Cutting a 10-site piece of the triangular lattice into fragments: lower bounds in the Hubbard model

The sites, with one orbital each, lie on a triangular grid:

   1   2   3
 4   5       6   7
       8   9  10

The 14 nearest-neighbour bonds are 1–2–3, 4–5, 6–7, 8–9–10, 1–4, 1–5, 2–5, 3–6, 5–8, 6–9, 6–10 and 7–10. The Hamiltonian is H = −t Σ hᵢⱼ + U Σ nᵢ↑nᵢ↓, where hᵢⱼ = Σσ (c†ᵢσ cⱼσ + h.c.) hops along a bond. Here t = 1 and U = 8, so energies are in units of t.

We bound E₀, the lowest energy of this finite lattice model with eight electrons, using interacting pieces of at most six sites.

Bounds are rounded outwards (lower ones down, upper ones up, after a tiny safety margin that can shift even round values), unless marked “about”. Gaps and percentages come from the printed numbers.

From above, the best determinant found, which breaks spin symmetry with |n↑ − n↓| up to 0.85, gives −6.138 and a Lanczos vector of spin 0 over 44,100 determinants gives E₀ ≤ −8.090, with a hopping energy of −10.5. For a lower bound, put xᵢ = nᵢ − 1 and qᵢ = xᵢ²/2. Since Σxᵢ = −2, the on-site terms equal 8Σqᵢ − 8, and any multiple μ(Σxᵢ + 2) can be subtracted. If H is cut into pieces, E₀ is at least the sum of their lowest eigenvalues, each taken over all electron numbers N and spins S (Anderson's bound).

Start with the stars (a site and its neighbours). A piece that lies inside a larger one is dropped. Each term is shared equally among those of the six pieces that contain it. Here μ = −2.4, which leaves a constant of −3.2. Like pieces share a row.

piece | how many | N, S | energy ≥
−0.5(h₁₂ + h₁₅ + h₂₃ + h₂₅) + 4q₁ + (8/3)(q₂ + q₃ + q₅) + 1.2x₁ + 0.8(x₂ + x₃ + x₅) | 2 | 3, 1/2 | −0.998
−0.5(h₁₂ + h₁₅ + h₂₅ + h₅₈) − (h₁₄ + h₄₅) + 4q₁ + (8/3)(q₂ + q₅ + q₈) + 8q₄ + 1.2x₁ + 0.8(x₂ + x₅ + x₈) + 2.4x₄ | 2 | 4, 1 | −1.867
−0.5(h₂₃ + h₃₆) + (8/3)(q₂ + q₃ + q₆) + 0.8(x₂ + x₃ + x₆) | 2 | 3, 1/2 | −0.499

So E₀ ≥ −3.2 − 2×0.998 − 2×1.867 − 2×0.499 = −9.928. The pieces' ground states disagree: ⟨h₂₅⟩ is 0.50 in {1, 2, 4, 5, 8} but 1.07 in {1, 2, 3, 5} (the symmetry-averaged trial state has 0.60), and ⟨q₅⟩ is 0.039 in {5, 8, 9} but 0.229 in {1, 2, 4, 5, 8} (the trial state has 0.190). Moving a little of a term to the piece where it contributes the higher energy raises the sum.

The next table tunes the shares, then adds a free-electron piece that spans the whole graph (its minimum is −Σ|one-electron levels|), and then lets overlapping pieces trade terms Sᵢ·Sⱼ, xᵢxⱼ and longer hops that cancel in the sum. Each entry has its own tuned μ.

pieces | how many | sites in each | equal | tuned | free piece | trades | gap/hopping energy | seconds
bonds | 14 | 2 | −14.943 | −14.571 | −12.025 | −12.025 | 37% | 0.6
stars | 6 | 3–5 | −9.873 | −8.822 | −8.822 | −8.735 | 6.1% | 1.3
connected triples | 20 | 3 | −12.357 | −11.159 | −10.917 | −10.221 | 20% | 2.7
connected sets of four | 26 | 4 | −11.319 | −9.291 | −9.291 | −9.006 | 8.7% | 4.5
bonds with all their neighbours | 6 | 5–6 | −9.440 | −8.373 | −8.373 | −8.283 | 1.8% | 6.8

For the bonds with all their neighbours, the three steps remove 79%, 0% and 7% of the equal shares' gap. Without the free piece, the tuned bonds do worse than simply dropping U, which gives about −14.39.

Here is a whole certificate on the bonds with all their neighbours, with the shares from the column “tuned” rounded. Here μ = −2.96, which leaves a constant of −2.08. Copies are images under the symmetry (1↔10, 2↔9, 3↔8, 4↔7, 5↔6). A piece's slack is its mean in the symmetry-averaged trial state less its bound.

piece | copies | N, S | energy ≥ | slack
−0.93h₁₂ − 0.89h₁₄ − 0.64h₁₅ − 0.81h₂₃ − 0.83h₂₅ − 0.73h₄₅ − 0.51h₅₈ + 6.49q₁ + 7.4q₂ + 4.15q₃ + 6.71q₄ + 5.16q₅ + 0.69q₈ + 2.39x₁ + 2.63x₂ + 1.83x₃ + 2.52x₄ + 1.81x₅ + 0.29x₈ | 2 | 5, 1/2 | −2.355 | 0.081
0.01(q₂ + q₃) | 2 | 2, 0 or 2, 1 | −0.001 | 0.003
−0.07h₁₂ − 0.11h₁₄ − 0.36h₁₅ − 0.17h₂₅ − 0.27h₄₅ − 0.49h₅₈ − 0.19h₈₉ + 1.51q₁ + 0.22q₂ + 1.29q₄ + 2.84q₅ + 3.15q₈ + 0.37q₉ + 0.57x₁ + 0.1x₂ + 0.44x₄ + 1.15x₅ + 0.84x₈ + 0.23x₉ | 2 | 4, 0 | −0.794 | 0.061

So E₀ ≥ −2.08 − 2×2.355 − 2×0.001 − 2×0.794 = −8.380. The slacks of all copies add up to 0.290, which is this certificate's gap, and 56% of that lies in the piece on {1, 2, 3, 4, 5, 8} and its image. The best entry in the table of all the cuts gives −8.283 ≤ E₀ ≤ −8.090.